Energy bounds for the spin-3/2 Heisenberg chain with bonds from the substitution A → ABAB, B → AA

An infinite chain has spins Sₙ of length 3/2 (ħ = 1). A bond of type A adds 0.75 Sₙ·Sₙ₊₁ to H, and one of type B adds Sₙ·Sₙ₊₁. The letters are those of the infinite word that A → ABAB, B → AA generates. Bound the ground-state energy per site, e.

Bounds are rounded outwards (lower ones down, upper ones up). Gaps come from the printed bounds.

The word begins ABABAAABABAAABABABABABAB. The letter counts transform by [[2, 2], [2, 0]], with leading eigenvalue 1 + √5, so A and B have frequencies (−1 + √5)/2 and (3 − √5)/2. Counting longer words in the substituted ones gives theirs likewise. Share each term equally among the windows of three spins that hold it. H is the sum of the windows' operators, so e is at least the mean of their lowest levels.

bonds | frequency | operator | lowest level
AA | −2 + √5 | 0.375 S₁·S₂ + 0.375 S₂·S₃ | −2.25
AB | (3 − √5)/2 | 0.375 S₁·S₂ + 0.5 S₂·S₃ | −2.6344
BA | (3 − √5)/2 | 0.5 S₁·S₂ + 0.375 S₂·S₃ | −2.6344

So e ≥ −2.5437.

From above, cut the chain into blocks in symmetrized ground states, so that cut bonds average to zero. For example, open blocks have ground energies −2.813 for A, −3.750 for B, −6.886 for AAA, −7.721 for AAB, −7.553 for ABA and −8.569 for BAB. Optimized cuts give e ≤ −1.764 for blocks of up to 2 spins, −2.042 for 4, −2.151 for 6 and −2.209 for 8. With up to six, the main blocks are BABAB (29% of the spins), BAAAB (26%) and AABAB (23%). After 6 substitutions A and B become blocks of 1344 and 832 spins that tile the chain with the frequencies of A and B. On them, matrix-product states of bond dimension 16 have energies of at most −3222.91 and −1995.93, so the mean energy over the mean length gives e ≤ −2.398.

In the optimized lower bounds below, each window may pass to the next any operator on their common spins, which can beat the shares printed above. A gap is the distance to −2.398, as a fraction of |e| ≈ 2.398.

spins | words | equal shares | gap | optimized | gap | time
3 | 3 | −2.5437 | 6.1% | −2.5437 | 6.1% | 0.2 s
4 | 5 | −2.595 | 8.2% | −2.543 | 6.0% | 0.6 s
5 | 6 | −2.485 | 3.6% | −2.459 | 2.5% | 3 s

Hence −2.459 ≤ e ≤ −2.398. The lower bound comes from the optimized windows of five spins in this table, by a separate certificate that is not printed.